Handy–Bessis bounds for a superconducting island with Josephson energy −10 cos φ − 1.2 cos 2φ + 1.6 cos 3φ

A superconducting island has H = 4n² + V in units of its charging energy e²/2C, with V = −10 cos φ − 1.2 cos 2φ + 1.6 cos 3φ. The phase φ has period 2π, and n = −i d/dφ counts Cooper pairs, with no cut-off. V has a local minimum of −9.60 at φ = 0; a local minimum of 7.20 at φ = π; local maxima of 8.25 at φ ≈ ±2.44. Bound the lowest level, E₀.

Bounds, including derived ones, are rounded outwards (lower ones down, upper ones up). Widths come from the printed numbers.

The lowest state has no node, so cₜ = ∫ψ cos tφ dφ are the moments of a positive measure. For a test function h, (H − E)h = R with
  R = −4h″ + (−10 cos φ − 1.2 cos 2φ + 1.6 cos 3φ − E)h.
At E = E₀, ∫Rψ dφ = 0. Taking h = cos tφ gives
  0.8cₜ₊₃ − 0.6cₜ₊₂ − 5cₜ₊₁ + [4t² − E]cₜ − 5cₜ₋₁ − 0.6cₜ₋₂ + 0.8cₜ₋₃ = 0
With c₀ = 1, in terms of E, c₁ and c₂,
  c₃ = 0.625E + 6.25c₁ + 0.75c₂
  c₄ = (200 + 15E + 14c₁ + 40Ec₁ + 186c₂)/32
  c₅ = (696 + 545E + 5714c₁ + 120Ec₁ − 1402c₂ + 160Ec₂)/128
  c₆ = (21576 − 11265E + 400E² − 125074c₁ + 8360Ec₁ + 314c₂ + 960Ec₂)/512
  c₇ = (−889672 − 32095E + 2400E² + 202450c₁ − 166600Ec₁ + 3200E²c₁ − 1080442c₂ + 33760Ec₂)/2048

Their Toeplitz matrix must be positive. Where that fails, some h has R > 0, which the integral above forbids at E₀. At E = −8,
  h = 1.4 + cos φ
  h″ = −cos φ
  R = 6.2 − 2.6 cos φ − 5.88 cos 2φ + 1.64 cos 3φ + 0.8 cos 4φ
R is positive, with minimum 0.15 at φ ≈ ±0.192. As h > 0 too, the local energy E + R/h exceeds E, and E₀ > −8 (Barta).
At E = −6.08,
  h = 344.3 + 404 cos φ + 97 cos 2φ + 3.5 cos 3φ − 3.4 cos 4φ − cos 5φ
  h″ = −404 cos φ − 388 cos 2φ − 31.5 cos 3φ + 54.4 cos 4φ + 25 cos 5φ
  R = 17.944 − 25.3 cos φ + 15.54 cos 2φ − 11.64 cos 3φ + 14.228 cos 4φ − 13.58 cos 5φ + 9.84 cos 6φ − 2.12 cos 7φ − 0.8 cos 8φ
R is positive, with minimum 0.39 at φ ≈ ±0.633. Also h > 0, so E₀ > −6.08.
At E = −5.5,
  h = −900 − 1300 cos φ − 300 cos 2φ − cos 3φ
  h″ = 1300 cos φ + 1200 cos 2φ + 9 cos 3φ
  R = 1729.2 − 1309.4 cos φ + 95 cos 2φ + 798.5 cos 3φ − 855 cos 4φ − 239.4 cos 5φ − 0.8 cos 6φ
R is positive, with minimum 83 at φ ≈ ±1.30. Here h changes sign at φ ≈ ±2.30. Kept only where h < 0, so that hR < 0, the test function is a trial state of energy below E, so E₀ < −5.5.
At E = −6.063,
  h = −343.4 − 409 cos φ − 97 cos 2φ − 3.8 cos 3φ + 3.5 cos 4φ + cos 5φ
  h″ = 409 cos φ + 388 cos 2φ + 34.2 cos 3φ − 56 cos 4φ − 25 cos 5φ
  R = 18.1258 − 23.887 cos φ + 7.469 cos 2φ + 3.0206 cos 3φ − 9.7795 cos 4φ + 13.243 cos 5φ − 10.14 cos 6φ + 2.2 cos 7φ + 0.8 cos 8φ
R is positive, with minimum 0.95 at φ ≈ ±0.953. Here h < 0, so the local energy E + R/h is below E, and E₀ < −6.063.
The table has the best bounds found as more moments are used, each with an exactly checked h. Diagonalization guides the search for E. The interval's width is relative to the first excitation energy, E₁ − E₀ ≈ 8.05.

moments up to | largest parity block | E₀ | width | seconds
harmonic 4 | 3 | [−7.9, 1.3] | 1.1 | 0.04
harmonic 6 | 4 | [−6.45, −5.63] | 0.10 | 0.04
harmonic 8 | 5 | [−6.078, −6.065] | 0.0016 | 0.05
harmonic 10 | 6 | [−6.0724, −6.0707] | 2.1×10⁻⁴ | 0.05
harmonic 12 | 7 | [−6.071540, −6.071522] | 2.2×10⁻⁶ | 0.06
harmonic 14 | 8 | [−6.07153127, −6.07153091] | 4.5×10⁻⁸ | 0.08

E₀ is concave in the coefficient of cos φ in V, with slope ⟨cos φ⟩. The same method gives E₀ ≥ −6.6176414 at −10.7 and E₀ ≥ −5.530567 at −9.3. The chords to E₀ ≤ −6.07153091 at −10 put ⟨cos φ⟩ in [0.7728, 0.7802], and diagonalization gives 0.7766.

Perturbation theory about the free island multiplies its lowest state by 1 + h₁ + h₂ + …, with
  h₁ = (900 cos φ + 27 cos 2φ − 16 cos 3φ)/360
  h₂ = (11588400 cos φ + 16650000 cos 2φ + 1350000 cos 3φ − 881775 cos 4φ − 22464 cos 5φ + 6400 cos 6φ)/25920000
Its partial sums, of the terms as rounded, compare with the best bounds on E₀ as follows.

order | energy term | sum | (sum − nearer bound)/(E₁ − E₀)
0 and 1 | 0 | 0 | 0.75
2 | −4529/360 ≈ −12.58 | −12.58 | −0.81
3 | −619/240 ≈ −2.58 | −15.16 | −1.1
4 | ≈ 35.58 | 20.42 | 3.3
5 | ≈ 21.27 | 41.69 | 5.9
6 | ≈ −205.69 | −164.00 | −20

Let E* be the lowest level for V = −10 cos φ − 0.6 cos 2φ + 1.6 cos 3φ. With test functions h,
  R = −4h″ + (−10 cos φ − 0.6 cos 2φ + 1.6 cos 3φ − E)h
  0.8cₜ₊₃ − 0.3cₜ₊₂ − 5cₜ₊₁ + [4t² − E]cₜ − 5cₜ₋₁ − 0.3cₜ₋₂ + 0.8cₜ₋₃ = 0
  c₃ = 0.625E + 6.25c₁ + 0.375c₂
  c₄ = (400 + 15E − 146c₁ + 80Ec₁ + 345c₂)/64
  c₅ = (1392 + 2045E + 22250c₁ + 240Ec₁ − 8005c₂ + 640Ec₂)/512
At E = −5.865,
  h = 398.6 + 460 cos φ + 99 cos 2φ − 0.6 cos 3φ − 5 cos 4φ − cos 5φ
  h″ = −460 cos φ − 396 cos 2φ + 5.4 cos 3φ + 80 cos 4φ + 25 cos 5φ
  R = 7.609 − 5.72 cos φ − 2.825 cos 2φ + 4.941 cos 3φ − 3.025 cos 4φ − 1.485 cos 5φ + 6.02 cos 6φ − 3.7 cos 7φ − 0.8 cos 8φ
R is positive, with minimum 0.24 at φ ≈ ±0.701. Also h > 0, so E* > −5.865.
At E = −5.853,
  h = −384.5 − 446 cos φ − 96 cos 2φ + 0.6 cos 3φ + 4.8 cos 4φ + cos 5φ
  h″ = 446 cos φ + 384 cos 2φ − 5.4 cos 3φ − 76.8 cos 4φ − 25 cos 5φ
  R = 8.8015 − 8.778 cos φ + 2.372 cos 2φ − 0.5882 cos 3φ − 0.7056 cos 4φ + 4.873 cos 5φ − 5.96 cos 6φ + 3.54 cos 7φ + 0.8 cos 8φ
R is positive, with minimum 0.40 at φ ≈ ±0.413. Here h < 0, so the local energy E + R/h is below E, and E* < −5.853.
Moments up to harmonic 14 put E* in [−5.85914288, −5.85914265], and E* − E₀ in [0.21238803, 0.21238862].